# Onsager's bound, improved by the squares of the random-phase approximation: 5 electrons in 6 orbitals of HBe···Cl···H with Cl 4.16 Å from Be and 1.37 Å from H4

The reacting complex HBe···Cl···H, with Cl 4.16 Å from Be and 1.37 Å from H4, in a straight line. It lies along z. We keep 5 electrons in 6 localized ROHF/6-31G orbitals of the doublet, and freeze the other 18. Filled in the mean field: 1 = σ(Cl–H4), 2 = py(Cl). Half filled: 3 = sp(Be). Empty: 4 = px(Be), 5 = py(Be), 6 = σ*(Cl–H4). The exchange integrals (pq|pq) listed below are rounded up, to keep the repulsion positive.

H = Σ h_pq E_pq + ½ Σ (pq|rs) (E_pq E_rs − δ_qr E_ps), where E_pq = a†_p↑ a_q↑ + a†_p↓ a_q↓. It is defined by these rounded integrals, in units of 10 millihartree, with h_pq = h_qp and (pq|rs) = (qp|rs) = (rs|pq). Any others are zero.
h11 = −231, h22 = −197, h33 = −85, h44 = −65, h55 = −65, h66 = −159, h13 = −1, h16 = −17, h25 = 1, h36 = 5
(11|11) = 60, (11|22) = 43, (11|33) = 13, (11|44) = 11, (11|55) = 11, (11|66) = 54, (22|22) = 53, (22|33) = 15, (22|44) = 12, (22|55) = 12, (22|66) = 39, (33|33) = 41, (33|44) = 34, (33|55) = 34, (33|66) = 13, (44|44) = 36, (44|55) = 33, (44|66) = 11, (55|55) = 36, (55|66) = 11, (66|66) = 55
(12|12) = 3, (13|13) = 1, (16|16) = 15, (26|26) = 2, (34|34) = 5, (35|35) = 5, (36|36) = 1, (45|45) = 2
(11|13) = 1, (11|16) = −2, (11|36) = −2, (22|16) = 9, (22|36) = −1, (33|16) = 2, (33|36) = 2, (44|16) = 1, (44|36) = 1, (55|16) = 1, (55|36) = 1, (66|13) = 1, (66|16) = −6, (66|36) = −2
(12|26) = 2, (13|16) = −1, (16|36) = 1

Proved bounds are rounded outwards, the gaps between them come from the printed numbers, and a number after “at most” is rounded up. Means, estimates and other approximate numbers below are rounded one at a time, so a list of them can miss its exact total in the last digit, and one that shows as zero may just be small. The bounds and gains that are used to compare choices come from unrounded coefficients, so a proof with rounded ones can differ from them. Choices that are combined are tuned again together, so their gains do not simply add.

The aim is to bound the lowest energy E of 5 electrons from below, by writing H as nonnegative operators plus a one-electron operator. Write E12 for E_pq with p = 1 and q = 2, n1 = E11, T12 = E12 + E21 and |A|² = A†A.

## The repulsion as a sum of squares

Measure the densities from their mean-field values: δn1 = n1 − 2, δn2 = n2 − 2, δn3 = n3 − 1, δn4 = n4, δn5 = n5 and δn6 = n6. Let X_pq be δn_p for p = q and T_pq for p < q, and W = ½ Σ (pq|rs) X_pq X_rs, summed over p ≤ q and r ≤ s. Then H − W = Σ h_pq E_pq + J − S. Here J is the mean field's Hartree potential less its Hartree energy, and S = ½ Σ (pr|rq) E_pq is the self-interaction:
J = −474.5 + 219 n1 + 207 n2 + 97 n3 + 80 n4 + 80 n5 + 199 n6 + 2 T13 + 16 T16 − 4 T36
S = 39.5 n1 + 29 n2 + 26.5 n3 + 21.5 n4 + 21.5 n5 + 36.5 n6 + T13 − 3 T16 − 0.5 T36

Completing the square in each X in turn (a Cholesky factorization) writes W as a sum of squares of Hermitian operators, whose weights are all positive: δn1 30, δn2 11, δn3 18, δn4 3.9, δn5 2.4, δn6 3.2, T12 1.5, T13 0.48, T16 3.4, T26 0.33, T34 2.5, T35 2.5, T36 0.33, T45 1.0. Dropping W, as Onsager did, leaves
H ≥ −474.5 − 51.5 n1 − 19 n2 − 14.5 n3 − 6.5 n4 − 6.5 n5 + 3.5 n6 + 2 T16 + T25 + 1.5 T36
A one-electron operator is least when the lowest eigenvectors of its matrix are filled with two electrons each. Its eigenvalues, rounded down, are −51.58, −19.08, −14.63, −6.5, −6.43 and 3.69, so E ≥ −474.5 − 2·51.58 − 2·19.08 − 14.63 = −630.45. Here and below, weights and slacks are shown rounded, but the weights' signs and the bounds on the eigenvalues were checked in exact arithmetic.

## A trial state

H is small enough to diagonalize numerically, so we use the ground state and its energy to choose a short trial state, allowing up to seven configurations and 26 determinants in all. For an upper bound, mix these configurations, where |2↑↑0↓0⟩ means a†_1↑ a†_1↓ a†_2↑ a†_3↑ a†_5↓ acting on the vacuum, and so on:
φ1 = |22↑000⟩
φ2 = |02↑002⟩
φ3 = |2↑↑0↓0⟩ − |2↓↑0↑0⟩
The determinant |22↑000⟩ has the energy −2·231 − 2·197 − 85 + 60 + 53 + 4·43 + 2·13 + 2·15 − 2·3 − 1 = −607. By the Slater–Condon rules, the lower triangle of ⟨φi|H + 607|φj⟩ is
φ1: 0
φ2: 15, 125
φ3: −2, 0, 93
Take ψ = 50 φ1 − 6 φ2 + φ3. Then ⟨ψ|H + 607|ψ⟩ = −4607 and ⟨ψ|ψ⟩ = 2538, so E ≤ −607 − 4607/2538 ≤ −608.81.

## Where the slack is

Dropping W treats every X as if it could stay at zero. But in |22↑000⟩ a transition density T_ia, from an orbital i to an emptier orbital a, has ⟨T_ia²⟩ = n_i − n_a, so the loss should be near ½ Σ (n_i − n_a)(ia|ia) = 0.5·1 + 15 + 2 + 0.5·5 + 0.5·5 + 0.5·1 = 23. The bounds are in fact about 21.64 apart, of which ⟨W⟩ in ψ is 19.69, and 1.94 is the one-electron operator's mean in ψ above its minimum. Rounding accounts for the remaining 0.01.

## Squares that nearly vanish on the ground state

The de-excitation E_ia gives zero on the mean-field state, so a square built around it wastes little. With a little T_ia added, w E_ia + c T_ia = (w + c) E_ia + c E_ai has the form of an annihilation operator of the random-phase approximation. For any C = Σ c_pq X_pq and w > 0,
|w E_ia + C|²/w = w E_ai E_ia + ½ (T_ia C + C T_ia) + C²/w + ½ [E_ai − E_ia, C].
The two middle terms come out of W. The commutator is a one-electron operator, by [E_pq, E_rs] = δ_qr E_ps − δ_ps E_rq. The first term has to be paid for by the gap between the two orbitals' levels, which are the coefficients of n_i and n_a in the bound on H above. The operator E_ai E_ia is at most 2, and vanishes if a is empty or i is full, so for any split w = u + v with u, v ≥ 0,
2u (2 − n_i) + 2v n_a − w E_ai E_ia ≥ 0.
Subtracting this from H raises level i by 2u and lowers level a by 2v. For an estimate take C = c T_ia alone. It uses up the term ½ K T_ia² of W, where K = (ia|ia), when c + c²/w = K/2, and its commutator c (n_a − n_i) then gains c for each electron that i has more than a. The levels meet when 2w + 2c reaches their gap Δ, which gives c = KΔ/(2K + 2Δ).

| excitation i → a | K | Δ | c | w | estimated gain |
| --- | --- | --- | --- | --- | --- |
| 1 → 3 | 1 | 37 | 0.5 | 18.0 | 0.5 |
| 1 → 6 | 15 | 55 | 5.9 | 21.6 | 11.8 |
| 2 → 6 | 2 | 22.5 | 0.92 | 10.3 | 1.8 |
| 3 → 4 | 5 | 8 | 1.5 | 2.5 | 1.5 |
| 3 → 5 | 5 | 8 | 1.5 | 2.5 | 1.5 |
| 3 → 6 | 1 | 18 | 0.5 | 8.5 | 0.5 |

Excitations that share an orbital have to share its distance from the Fermi level, so begin with the best set that share none, leaving out any that gains under a tenth as much as the largest. That is 1 → 6 and 3 → 4, for an estimated gain of 13.3. Once T_ia² is used up, W can stay positive only if its other terms with T_ia go too. So each further X_pq enters C with about (ia|pq)/(1 + 2c/w), less whatever any other squares already take of that coupling. Since all the levels have to fit around one Fermi level, we take w and its split into u and v from a numerical optimization of every coefficient, and then tune them to suit this rule for C.

For 1 → 6 take u = 16 and v = 1.9:
64 − 32 n1 + 3.8 n6 − 17.9 E61E16 ≥ 0
|17.9 E16 + C16|²/17.9 ≥ 0, with C16 = 5.69 T16 − 1.2 δn1 + 5.5 δn2 + 1.2 δn3 + 0.6 δn4 + 0.6 δn5 − 3.7 δn6 − 0.6 T13 + 0.6 T36
½ [E61 − E16, C16] = −5.69 n1 + 5.69 n6 − 0.3 T13 + 1.25 T16 − 0.3 T36

For 3 → 4 take u = 0 and v = 2.6:
5.2 n4 − 2.6 E43E34 ≥ 0
|2.6 E34 + C34|²/2.6 ≥ 0, with C34 = 1.56 T34
½ [E43 − E34, C34] = −1.56 n3 + 1.56 n4

Subtract all these nonnegative operators from H. An exact Cholesky factorization confirms that what remains of W is still a sum of squares. Its terms in the T_ia² are roughly
0.48 T13² + 0.0013 T16² + 1.0 T26² + 0.0040 T34² + 2.5 T35² + 0.48 T36²
Dropping it leaves
H ≥ −538.5 − 13.81 n1 − 19 n2 − 12.94 n3 − 13.26 n4 − 6.5 n5 − 5.99 n6 + 0.3 T13 + 0.75 T16 + T25 + 1.8 T36
Its eigenvalues, rounded down, are −19.08, −13.92, −13.36, −13.26, −6.43 and −5.48, so E ≥ −538.5 − 2·19.08 − 2·13.92 − 13.36 = −617.86.

The lower bound is at most 9.05 below the upper bound. Evaluating each nonnegative part in ψ shows where that slack lies.

| part | slack |
| --- | --- |
| the bound on E61E16 | 0.51 |
| the square for 1 → 6 | 0.96 |
| the bound on E43E34 | 0.00 |
| the square for 3 → 4 | 0.94 |
| what remains of W | 5.68 |
| the one-electron part | 0.95 |
| rounding of the total and of the rows above | 0.01 |

## What to add next

- A square for another excitation takes its exchange integral out of W, but competes for the same gaps.
- The bound on E_ai E_ia is loose when both electrons have moved from i to a. Squares of pair operators can put that slack to use. A plain square leaves a loss of K − 2c = K²/(K + Δ), which is roughly twice the pair's true correlation energy, so they should win back about half of that.
- Any sum q of the δn is an integer, so q(q + 1) ≥ 0 and q(q − 1) ≥ 0. Subtracting a multiple of the first spends some of W to lower those orbitals' levels, and of the second to raise them, which can leave more room for u and v.
- A leftover term in T_ia lets the one-electron part mix i and a without paying any repulsion. Centring the squares on another density adds that density's potential, which can cancel the term.

With every coefficient optimized numerically, the inequalities used so far would give about −617.80. The table has a selection of candidates. The last column is how much each candidate would add to that, optimized in the same way (computed, not proved).

| candidate | evidence | gain |
| --- | --- | --- |
| a square for 1 → 3 | what remains of W's T13² term is 0.5 in ψ, and level 3 is now 0.9 above level 1 | 0.30 |
| a square for 2 → 6 | what remains of W's T26² term is 2.0 in ψ, and level 6 is now 13.0 above level 2 | 1.41 |
| a square for 3 → 5 | what remains of W's T35² term is 2.5 in ψ, and level 5 is now 6.4 above level 3 | 1.22 |
| a square for 3 → 6 | what remains of W's T36² term is 0.5 in ψ, and level 6 is now 7.0 above level 3 | 0.76 |
| pair squares for 1 → 6 | ½ K²/(K + Δ) ≈ 1.61 | 1.29 |
| a downward shift of levels 1 and 6 | now at −13.8 and −6.0 | 0.00 |
| a downward shift of level 3 | now at −12.9 | 0.16 |
| an upward shift of level 3 | now at −12.9 | 0.00 |
| an upward shift of level 4 | now at −13.3 | 0.14 |
| new centres | T36 has the coefficient 1.8, and level 6 is now 7.0 above level 3 | 0.30 |

Go through the best candidates in order of gain, keeping each that still adds enough to those already kept, up to three now and two more in a second and last round. What counts as enough is set afresh in each round, from its best gain and the distance to the upper bound. Take a square for 2 → 6, pair squares for 1 → 6 and a square for 3 → 5, for a bound of about −614.12.

After that the others would add: a square for 1 → 3, 0.42; a square for 3 → 6, 0.96; a downward shift of levels 1 and 6, 0.00; a downward shift of level 3, 0.27; an upward shift of level 3, 0.00; an upward shift of level 4, 0.17; new centres, 0.36.

Take a square for 3 → 6 as well, for a bound of about −613.16.

## The improved proof

Start again from Onsager's form of H, with new weights and with operators D in place of the C. The weights are found as before, and the D follow the same rule as the C. With that rule and the rounding, the proof can fall short of the optimized bound.

With the pair operator P_p = a_p↓ a_p↑, the bound on E_ai E_ia still holds after subtracting 2u |P_i†|² + 2v |P_a|². Put in their place 2u |P_i† + t P_a†|² + 2v |P_a + t P_i|², which nearly vanish if −t is near the amplitude for moving the pair from i to a. Since 2 (P_a†P_i + P_i†P_a) = T_ia² − 2 E_ai E_ia + n_a − n_i, 2|P_i|² ≤ n_i and 2|P_a†|² ≤ 2 − n_a, that gives
2u (2 − n_i) + 2v n_a + ½ s (T_ia² + n_a − n_i) + u t² (2 − n_a) + v t² n_i − w E_ai E_ia ≥ 0,
where s = 2 (u + v) t and w = u + v + s. We round u t² and v t² up.

For 1 → 6 take u = 16, v = 0 and s = 5.1, so that t ≈ 0.16:
64.82 − 34.55 n1 + 2.14 n6 + 2.55 T16² − 21.1 E61E16 ≥ 0
|21.1 E16 + D16|²/21.1 ≥ 0, with D16 = 4.13 T16 − 1.4 δn1 + 6.5 δn2 + 1.4 δn3 + 0.7 δn4 + 0.7 δn5 − 4.3 δn6 − 0.7 T13 + 0.7 T36
½ [E61 − E16, D16] = −4.13 n1 + 4.13 n6 − 0.35 T13 + 1.45 T16 − 0.35 T36

For 3 → 4 take u = 0 and v = 1.8:
3.6 n4 − 1.8 E43E34 ≥ 0
|1.8 E34 + D34|²/1.8 ≥ 0, with D34 = 1.4 T34
½ [E43 − E34, D34] = −1.4 n3 + 1.4 n4

For 2 → 6 take u = 0.6 and v = 1.7:
2.4 − 1.2 n2 + 3.4 n6 − 2.3 E62E26 ≥ 0
|2.3 E26 + D26|²/2.3 ≥ 0, with D26 = 0.75 T26 + 1.2 T12
½ [E62 − E26, D26] = −0.75 n2 + 0.75 n6 + 0.6 T16

For 3 → 5 take u = 0 and v = 1.8:
3.6 n5 − 1.8 E53E35 ≥ 0
|1.8 E35 + D35|²/1.8 ≥ 0, with D35 = 1.4 T35
½ [E53 − E35, D35] = −1.4 n3 + 1.4 n5

For 3 → 6 take u = 0 and v = 1.1:
2.2 n6 − 1.1 E63E36 ≥ 0
|1.1 E36 + D36|²/1.1 ≥ 0, with D36 = 0.35 T36 − 1.2 δn1 − 0.9 δn2 + 1.2 δn3 + 0.6 δn4 + 0.6 δn5 − δn6 + 0.02 T16
½ [E63 − E36, D36] = −0.35 n3 + 0.35 n6 − 0.01 T13 + 1.1 T36

Subtract all these nonnegative operators from H. An exact Cholesky factorization confirms that what remains of W is still a sum of squares. Its terms in the T_ia² are roughly
0.48 T13² + 0.011 T16² + 0.0054 T26² + 0.011 T34² + 0.011 T35² + 0.015 T36²
Dropping it leaves
H ≥ −541.72 − 12.82 n1 − 17.05 n2 − 11.35 n3 − 11.5 n4 − 11.5 n5 − 9.47 n6 + 0.36 T13 − 0.05 T16 + T25 + 0.75 T36
Its eigenvalues, rounded down, are −17.23, −12.92, −11.52, −11.5, −11.33 and −9.21, so E ≥ −541.72 − 2·17.23 − 2·12.92 − 11.52 = −613.54.

The lower bound is at most 4.73 below the upper bound. Evaluating each nonnegative part in ψ shows where that slack lies.

| part | slack |
| --- | --- |
| the bound on E61E16 | 0.06 |
| the square for 1 → 6 | 0.19 |
| the bound on E43E34 | 0.00 |
| the square for 3 → 4 | 1.09 |
| the bound on E62E26 | 0.10 |
| the square for 2 → 6 | 0.50 |
| the bound on E53E35 | 0.00 |
| the square for 3 → 5 | 1.09 |
| the bound on E63E36 | 0.05 |
| the square for 3 → 6 | 0.14 |
| what remains of W | 0.77 |
| the one-electron part | 0.75 |
| rounding of the total and of the rows above | −0.01 |

## Result

So −613.54 ≤ E ≤ −608.81 is proved for this Hamiltonian. The window is 4.73 wide (about 47 millihartree), against the 1.81 by which the upper bound lies below the mean-field determinant. Diagonalizing in floating point gives E ≈ −608.87, which isn't part of the proof.

# The same method for 5 electrons in 6 orbitals of HBe···Cl···H with Cl 2.67 Å from Be and 1.56 Å from H4

The reacting complex HBe···Cl···H, with Cl 2.67 Å from Be and 1.56 Å from H4, in a straight line. It lies along z. We keep 5 electrons in 6 localized ROHF/6-31G orbitals of the doublet, and freeze the other 18. Filled in the mean field: 1 = σ(Cl–H4), 2 = py(Cl). Half filled: 3 = sp(Be) + s(H4). Empty: 4 = px(Be), 5 = py(Be), 6 = σ*(Be–Cl–H4). The exchange integrals (pq|pq) listed below are rounded up, to keep the repulsion positive.

H = Σ h_pq E_pq + ½ Σ (pq|rs) (E_pq E_rs − δ_qr E_ps), where E_pq = a†_p↑ a_q↑ + a†_p↓ a_q↓. It is defined by these rounded integrals, in millihartree, with h_pq = h_qp and (pq|rs) = (qp|rs) = (rs|pq). Any others are zero.
h11 = −2167, h22 = −2029, h33 = −1206, h44 = −850, h55 = −852, h66 = −1540, h13 = 19, h16 = −234, h25 = 62, h36 = 206
(11|11) = 514, (11|22) = 408, (11|33) = 241, (11|44) = 158, (11|55) = 158, (11|66) = 464, (22|22) = 523, (22|33) = 246, (22|44) = 181, (22|55) = 184, (22|66) = 367, (33|33) = 355, (33|44) = 311, (33|55) = 311, (33|66) = 261, (44|44) = 365, (44|55) = 326, (44|66) = 179, (55|55) = 365, (55|66) = 179, (66|66) = 461
(12|12) = 24, (13|13) = 32, (14|14) = 2, (15|15) = 2, (16|16) = 128, (23|23) = 5, (24|24) = 1, (25|25) = 4, (26|26) = 14, (34|34) = 43, (35|35) = 43, (36|36) = 74, (45|45) = 20, (46|46) = 8, (56|56) = 8
(11|13) = 36, (11|16) = 13, (11|25) = −20, (11|36) = −96, (22|13) = −15, (22|16) = 103, (22|25) = −26, (22|36) = −34, (33|13) = −30, (33|16) = 10, (33|25) = 5, (33|36) = 52, (44|13) = −35, (44|16) = 18, (44|25) = 8, (44|36) = 73, (55|13) = −35, (55|16) = 18, (55|25) = 10, (55|36) = 73, (66|13) = 41, (66|16) = −24, (66|25) = −15, (66|36) = −88
(12|15) = −2, (12|23) = −6, (12|26) = 16, (12|35) = −1, (12|56) = −2, (13|16) = −48, (13|25) = −2, (13|36) = −40, (14|34) = −6, (14|46) = −2, (15|26) = −2, (15|35) = −6, (15|56) = −2, (16|25) = −7, (16|36) = 38, (23|26) = −4, (23|35) = 4, (23|56) = 2, (24|45) = 1, (25|36) = 8, (26|35) = 1, (26|56) = −1, (34|46) = 18, (35|56) = 18

The aim is to bound the lowest energy E of 5 electrons from below, by writing H as nonnegative operators plus a one-electron operator.

## The repulsion as a sum of squares

Measure the densities from their mean-field values: δn1 = n1 − 2, δn2 = n2 − 2, δn3 = n3 − 1, δn4 = n4, δn5 = n5 and δn6 = n6. Then H − W = Σ h_pq E_pq + J − S.
J = −4857.5 + 2085 n1 + 2108 n2 + 1329 n3 + 989 n4 + 995 n5 + 1923 n6 + 12 T13 + 242 T16 − 87 T25 − 208 T36
S = 351 n1 + 285.5 n2 + 276 n3 + 219.5 n4 + 221 n5 + 346.5 n6 + 13 T13 − 19.5 T16 − 7 T25 − 26 T36

Completing the square in each X in turn (a Cholesky factorization) writes W as a sum of squares of Hermitian operators, whose weights are all positive: δn1 257, δn2 100, δn3 113, δn4 42, δn5 30, δn6 17, T12 12, T13 3.9, T14 1.0, T15 0.92, T16 5.3, T23 1.7, T24 0.50, T25 0.63, T26 1.5, T34 13, T35 11, T36 1.0, T45 9.5, T46 0.12, T56 0.10. Dropping W, as Onsager did, leaves
H ≥ −4857.5 − 433 n1 − 206.5 n2 − 153 n3 − 80.5 n4 − 78 n5 + 36.5 n6 + 18 T13 + 27.5 T16 − 18 T25 + 24 T36
Its eigenvalues, rounded down, are −435.6, −209, −155.3, −80.5, −75.6 and 41.3, so E ≥ −4857.5 − 2·435.6 − 2·209 − 155.3 = −6302.

## A trial state

H is small enough to diagonalize numerically, so we use the ground state and its energy to choose a short trial state, allowing up to seven configurations and 26 determinants in all. For an upper bound, mix these configurations, where |↑2↓00↑⟩ means a†_1↑ a†_2↑ a†_2↓ a†_3↓ a†_6↑ acting on the vacuum, and so on:
φ1 = |22↑000⟩
φ2 = |02↑002⟩
φ3 = |↑2↑00↓⟩ − 2|↑2↓00↑⟩ + |↓2↑00↑⟩
φ4 = |02200↑⟩
φ5 = |↑20002⟩
φ6 = |↑22000⟩
φ7 = |2↑00↓↑⟩ − |2↓00↑↑⟩
The determinant |22↑000⟩ has the energy −2·2167 − 2·2029 − 1206 + 514 + 523 + 4·408 + 2·241 + 2·246 − 2·24 − 32 − 5 = −6040. By the Slater–Condon rules, the lower triangle of ⟨φi|H + 6040|φj⟩ is
φ1: 0
φ2: 128, 1055
φ3: 120, −120, 2892
φ4: 48, −106, 96, 1050
φ5: −38, 39, −126, 40, 751
φ6: −1, −38, 438, 16, 74, 497
φ7: 15, 0, 9, 0, 12, 0, 856
Take ψ = 100 φ1 − 13 φ2 − 4 φ3 − 6 φ4 + 5 φ5 + 2 φ6 − 2 φ7. Then ⟨ψ|H + 6040|ψ⟩ = −275116 and ⟨ψ|ψ⟩ = 10338, so E ≤ −6040 − 275116/10338 ≤ −6066.6.

## Where the slack is

Dropping W treats every X as if it could stay at zero. But in |22↑000⟩ a transition density T_ia, from an orbital i to an emptier orbital a, has ⟨T_ia²⟩ = n_i − n_a, so the loss should be near ½ Σ (n_i − n_a)(ia|ia) = 0.5·32 + 2 + 2 + 128 + 0.5·5 + 1 + 4 + 14 + 0.5·43 + 0.5·43 + 0.5·74 = 249.5. The bounds are in fact about 235.4 apart, of which ⟨W⟩ in ψ is 200.6, and 34.8 is the one-electron operator's mean in ψ above its minimum.

## Squares that nearly vanish on the ground state

| excitation i → a | K | Δ | c | w | estimated gain |
| --- | --- | --- | --- | --- | --- |
| 1 → 3 | 32 | 280 | 14 | 126 | 14 |
| 1 → 4 | 2 | 352.5 | 1 | 175 | 2 |
| 1 → 5 | 2 | 355 | 1 | 177 | 2 |
| 1 → 6 | 128 | 469.5 | 50.3 | 184 | 101 |
| 2 → 3 | 5 | 53.5 | 2.3 | 24 | 2 |
| 2 → 4 | 1 | 126 | 0.5 | 63 | 1 |
| 2 → 5 | 4 | 128.5 | 2 | 62 | 4 |
| 2 → 6 | 14 | 243 | 6.6 | 115 | 13 |
| 3 → 4 | 43 | 72.5 | 13 | 23 | 13 |
| 3 → 5 | 43 | 75 | 14 | 24 | 14 |
| 3 → 6 | 74 | 189.5 | 27 | 68 | 27 |

Excitations that share an orbital have to share its distance from the Fermi level, so begin with the best set that share none, leaving out any that gains under a tenth as much as the largest. That is 1 → 6 and 3 → 5, for an estimated gain of 115. Once T_ia² is used up, W can stay positive only if its other terms with T_ia go too. So each further X_pq enters C with about (ia|pq)/(1 + 2c/w), less whatever any other squares already take of that coupling.

For 1 → 6 take u = 85 and v = 4:
340 − 170 n1 + 8 n6 − 89 E61E16 ≥ 0
|89 E16 + C16|²/89 ≥ 0, with C16 = 42.9 T16 + 7 δn1 + 52 δn2 + 5 δn3 + 9 δn4 + 9 δn5 − 12 δn6 − 24 T13 − 4 T25 + 19 T36
½ [E61 − E16, C16] = −42.9 n1 + 42.9 n6 − 9.5 T13 + 9.5 T16 − 12 T36

For 3 → 5 take u = 0 and v = 16:
32 n5 − 16 E53E35 ≥ 0
|16 E35 + C35|²/16 ≥ 0, with C35 = 11.8 T35 − 2 T15 + 2 T23 + 7 T56
½ [E53 − E35, C35] = −11.8 n3 + 11.8 n5 + T13 + T25 − 3.5 T36

Subtract all these nonnegative operators from H. An exact Cholesky factorization confirms that what remains of W is still a sum of squares. Its terms in the T_ia² are roughly
9.5 T13² + 1.0 T14² + 0.75 T15² + 0.42 T16² + 2.3 T23² + 0.50 T24² + 1.8 T25² + 7.0 T26² + 22 T34² + 1.0 T35² + 33 T36²
Dropping it leaves
H ≥ −5197.5 − 220.1 n1 − 206.5 n2 − 141.2 n3 − 80.5 n4 − 121.8 n5 − 14.4 n6 + 26.5 T13 + 18 T16 − 19 T25 + 39.5 T36
Its eigenvalues, rounded down, are −228.4, −210.6, −147.1, −117.8, −80.5 and −0.4, so E ≥ −5197.5 − 2·228.4 − 2·210.6 − 147.1 = −6222.6.

The lower bound is at most 156.0 below the upper bound.

| part | slack |
| --- | --- |
| the bound on E61E16 | 5.8 |
| the square for 1 → 6 | 16.8 |
| the bound on E53E35 | 0.0 |
| the square for 3 → 5 | 9.6 |
| what remains of W | 85.5 |
| the one-electron part | 38.3 |

## What to add next

With every coefficient optimized numerically, the inequalities used so far would give about −6219.2. The table has a selection of candidates. Of the other excitations, we try only the five with the largest estimated gains. The last column is how much each candidate would add to that, optimized in the same way (computed, not proved).

| candidate | evidence | gain |
| --- | --- | --- |
| a square for 1 → 3 | what remains of W's T13² term is 10 in ψ, and level 3 is now 79 above level 1 | 17.2 |
| a square for 2 → 5 | what remains of W's T25² term is 4 in ψ, and level 5 is now 85 above level 2 | 12.4 |
| a square for 2 → 6 | what remains of W's T26² term is 14 in ψ, and level 6 is now 192 above level 2 | 7.0 |
| a square for 3 → 4 | what remains of W's T34² term is 22 in ψ, and level 4 is now 61 above level 3 | 11.9 |
| a square for 3 → 6 | what remains of W's T36² term is 34 in ψ, and level 6 is now 127 above level 3 | 21.7 |
| pair squares for 1 → 6 | ½ K²/(K + Δ) ≈ 13.7 | 10.5 |
| a downward shift of level 2 | now at −207 | 2.7 |
| a downward shift of level 3 | now at −141 | 0.0 |
| an upward shift of level 3 | now at −141 | 0.0 |
| an upward shift of level 5 | now at −122 | 1.9 |
| new centres | T36 has the coefficient 40, and level 6 is now 127 above level 3 | 4.3 |

Take a square for 3 → 6, a square for 1 → 3 and a square for 2 → 5, for a bound of about −6172.0.

After that the others would add: a square for 2 → 6, 10.1; a square for 3 → 4, 9.8; pair squares for 1 → 6, 10.9; a downward shift of level 2, 0.5; a downward shift of level 3, 0.2; an upward shift of level 3, 0.0; an upward shift of level 5, 1.1; new centres, 10.2.

Take pair squares for 1 → 6 as well, for a bound of about −6161.1.

## The improved proof

Start again from Onsager's form of H, with new weights and with operators D in place of the C.

For 1 → 6 take u = 69, v = 0 and s = 31, so that t ≈ 0.22:
283 − 153.5 n1 + 12 n6 + 15.5 T16² − 100 E61E16 ≥ 0
|100 E16 + D16|²/100 ≥ 0, with D16 = 35.2 T16 + 13 δn1 + 62 δn2 + 2 δn3 + 6 δn4 + 6 δn5 − 9 δn6 − 23.9 T13 − 4 T25 + 17.8 T36
½ [E61 − E16, D16] = −35.2 n1 + 35.2 n6 − 8.9 T13 + 11 T16 − 11.95 T36

For 3 → 5 take u = 0 and v = 17:
34 n5 − 17 E53E35 ≥ 0
|17 E35 + D35|²/17 ≥ 0, with D35 = 11.9 T35 − 2 T15 + 2 T23 + 7 T56
½ [E53 − E35, D35] = −11.9 n3 + 11.9 n5 + T13 + T25 − 3.5 T36

For 3 → 6 take u = 0 and v = 26:
52 n6 − 26 E63E36 ≥ 0
|26 E36 + D36|²/26 ≥ 0, with D36 = 17.9 T36 − 37 δn1 − 21 δn2 + 18 δn3 + 26 δn4 + 26 δn5 − 31 δn6 − 7.2 T13 + 2.3 T16 + 2.2 T25
½ [E63 − E36, D36] = −17.9 n3 + 17.9 n6 − 1.15 T13 − 3.6 T16 + 24.5 T36

For 1 → 3 take u = 36 and v = 0:
144 − 72 n1 − 36 E31E13 ≥ 0
|36 E13 + D13|²/36 ≥ 0, with D13 = 6.8 T13 + 15 δn1 + δn2 − 14 δn3 − 12 δn4 − 12 δn5 + 13 δn6 − 4.3 T16 − 1.1 T25 − 10 T36
½ [E31 − E13, D13] = −6.8 n1 + 6.8 n3 + 14.5 T13 + 5 T16 − 2.15 T36

For 2 → 5 take u = 18 and v = 0:
72 − 36 n2 − 18 E52E25 ≥ 0
|18 E25 + D25|²/18 ≥ 0, with D25 = 1.4 T25 − 10 δn1 − 15 δn2 + δn3 + 3 δn4 + 5 δn5 − 8 δn6 − 1.1 T13 − 0.7 T16 + 3.1 T36
½ [E52 − E25, D25] = −1.4 n2 + 1.4 n5 − 10 T25

Subtract all these nonnegative operators from H. An exact Cholesky factorization confirms that what remains of W is still a sum of squares. Its terms in the T_ia² are roughly
0.14 T13² + 1.0 T14² + 0.76 T15² + 0.17 T16² + 2.3 T23² + 0.50 T24² + 0.11 T25² + 7.0 T26² + 22 T34² + 1.3 T35² + 0.30 T36²
Dropping it leaves
H ≥ −5356.5 − 165.5 n1 − 169.1 n2 − 130 n3 − 80.5 n4 − 125.3 n5 − 80.6 n6 + 12.55 T13 + 15.1 T16 − 9 T25 + 17.1 T36
Its eigenvalues, rounded down, are −170.9, −170.6, −133.9, −123.6, −80.5 and −71.8, so E ≥ −5356.5 − 2·170.9 − 2·170.6 − 133.9 = −6173.4.

The lower bound is at most 106.8 below the upper bound.

| part | slack |
| --- | --- |
| the bound on E61E16 | 3.5 |
| the square for 1 → 6 | 8.4 |
| the bound on E53E35 | 0.0 |
| the square for 3 → 5 | 9.2 |
| the bound on E63E36 | 1.7 |
| the square for 3 → 6 | 11.7 |
| the bound on E31E13 | 2.4 |
| the square for 1 → 3 | 2.3 |
| the bound on E52E25 | 0.0 |
| the square for 2 → 5 | 0.6 |
| what remains of W | 46.4 |
| the one-electron part | 20.7 |
| rounding of the total and of the rows above | −0.1 |

## Result

So −6173.4 ≤ E ≤ −6066.6 is proved for this Hamiltonian. The window is 106.8 millihartree wide, against the 26.6 by which the upper bound lies below the mean-field determinant. Diagonalizing in floating point gives E ≈ −6067.3, which isn't part of the proof.